Hydrogen in a spherical cavity: hypervirial bounds

In atomic units, H = −½∇² − 1/r acts in the 3D continuum region r < 6, with ψ = 0 at r = 6. Use moments of the density to locate E, the lowest level with ℓ = 1, and its force on the wall at r = R = 6, meaning −∂E/∂R at fixed potential. Levels are counted within that sector.

Bounds, including intermediate ones, are rounded outwards (lower ones down, upper ones up). Gaps come from the printed numbers.

With r = 6x and e = 72E, u = r × (radial function) obeys −u″ + Qu = eu, where Q = 2/x² − 12/x. Let ∫u² dx = 1 and w = u′(1)². For g(0) = 0, the commutator with g∂ + ∂g gives ⟨Dg⟩ = g(1)w, where Dg = ½g‴ + 2(e − Q)g′ − Q′g. So
  g = x: w = 2e + 12⟨1/x⟩
  g = x²: w = 4e⟨x⟩ − 4⟨1/x⟩ + 36
  g = x³: w = 6e⟨x²⟩ − 5 + 60⟨x⟩
  g = x⁴: w = 8e⟨x³⟩ + 84⟨x²⟩
  g = x⁵: w = 10e⟨x⁴⟩ + 14⟨x²⟩ + 108⟨x³⟩
  g = x⁶: w = 12e⟨x⁵⟩ + 40⟨x³⟩ + 132⟨x⁴⟩
  g = x⁷: w = 14e⟨x⁶⟩ + 81⟨x⁴⟩ + 156⟨x⁵⟩
If Dg > 0 inside and g(1) ≤ 0, the two sides have opposite signs, so no level has that e. Dg is linear in e, so checking two energies excludes all between. The windows below are placed knowing the levels, from local-energy bounds.

Removing the wall at r = 6 lowers every level, to the Coulomb level n = 1 + 1 = 2, so E ≥ −1²/(2·2²) = −0.1250. The search therefore starts at e = −9.

g = x + 2x² − 27x³ + 55x⁴ − 44x⁵ + 13x⁶ has g(1) = 0 and
  x·Dg = e(2x + 8x² − 162x³ + 440x⁴ − 440x⁵ + 156x⁶) + 4 + 207x − 1620x² + 4004x³ − 4232x⁴ + 1716x⁵.
At e = −9 that is 4 + 189x − 1692x² + 5462x³ − 8192x⁴ + 5676x⁵ − 1404x⁶, which stays above 1.1 on 0 < x < 1, coming closest near x = 0.40.
At e = −8 that is 4 + 191x − 1684x² + 5300x³ − 7752x⁴ + 5236x⁵ − 1248x⁶, which stays above 0.18 on 0 < x < 1, coming closest near x = 0.42.
This excludes −9 ≤ e ≤ −8.

g = 3x + 9x² − 80x³ + 109x⁴ + 2x⁵ − 81x⁶ + 38x⁷ has g(1) = 0 and
  x·Dg = e(6x + 36x² − 480x³ + 872x⁴ + 20x⁵ − 972x⁶ + 532x⁷) + 724x − 4800x² + 9184x³ − 3024x⁴ − 7614x⁵ + 5928x⁶.
At e = −8 that is 676x − 5088x² + 13024x³ − 10000x⁴ − 7774x⁵ + 13704x⁶ − 4256x⁷, which stays above 1.2x on 0 < x < 1, coming closest near x = 0.73.
At e = −7 that is 682x − 5052x² + 12544x³ − 9128x⁴ − 7754x⁵ + 12732x⁶ − 3724x⁷, which stays above 0.58x on 0 < x < 1, coming closest near x = 0.39.
This excludes −8 ≤ e ≤ −7.

g = x + 2x² − 161x³ + 705x⁴ − 1162x⁵ + 837x⁶ − 222x⁷ has g(1) = 0 and
  x·Dg = e(2x + 8x² − 966x³ + 5640x⁴ − 11620x⁵ + 10044x⁶ − 3108x⁷) + 4 + 877x − 9660x² + 42952x³ − 92016x⁴ + 92502x⁵ − 34632x⁶.
At e = 6 that is 4 + 889x − 9612x² + 37156x³ − 58176x⁴ + 22782x⁵ + 25632x⁶ − 18648x⁷, which stays above 0.95 on 0 < x < 1, coming closest near x = 0.68.
At e = 9 that is 4 + 895x − 9588x² + 34258x³ − 41256x⁴ − 12078x⁵ + 55764x⁶ − 27972x⁷, which stays above 2.7 on 0 < x < 1, coming closest near x = 0.25.
This excludes 6 ≤ e ≤ 9.

Local-energy bounds show that the lowest level is the only one between e = −7 and 6, with the next Δ ≈ 34.3 higher. For each degree of g, linear programs extend chains of excluded windows inwards from those two values until the steps become small, each aimed part of the way to the known level and checked exactly. On what is left, any g with g(1) = 1 puts w between the extremes of Dg.
degree | new windows | e ≥ | e ≤ | gap/Δ | w ≥ | w ≤ | seconds
4 | 0 | −7 | 6 | 0.38 | 13 | 40 | 0.06
6 | 1 | −7 | 6 | 0.38 | 13 | 40 | 0.09
8 | 14 | −4.6 | −3.4 | 0.035 | 17.7 | 19.9 | 0.4
10 | 14 | −4.030 | −3.944 | 0.0025 | 18.77 | 18.94 | 0.5
12 | 26 | −4.005 | −3.989 | 4.7e-4 | 18.820 | 18.851 | 1
14 | 11 | −4.0020 | −3.9930 | 2.6e-4 | 18.825 | 18.843 | 0.7
16 | 11 | −4.0006 | −3.9982 | 7.0e-5 | 18.8282 | 18.8327 | 0.8
The best of these give −0.055564 ≤ E ≤ −0.055530, and the force w/(2R³) = w/432 lies between 0.043583 and 0.043595.

The eigenfunction has e ≈ −4.00, ⟨1/x⟩ ≈ 2.236, ⟨x⟩ ≈ 0.5142 and ⟨x²⟩ ≈ 0.2927 (uncertified), so the first relation reads w ≈ −8.00 + 26.83 ≈ 18.8.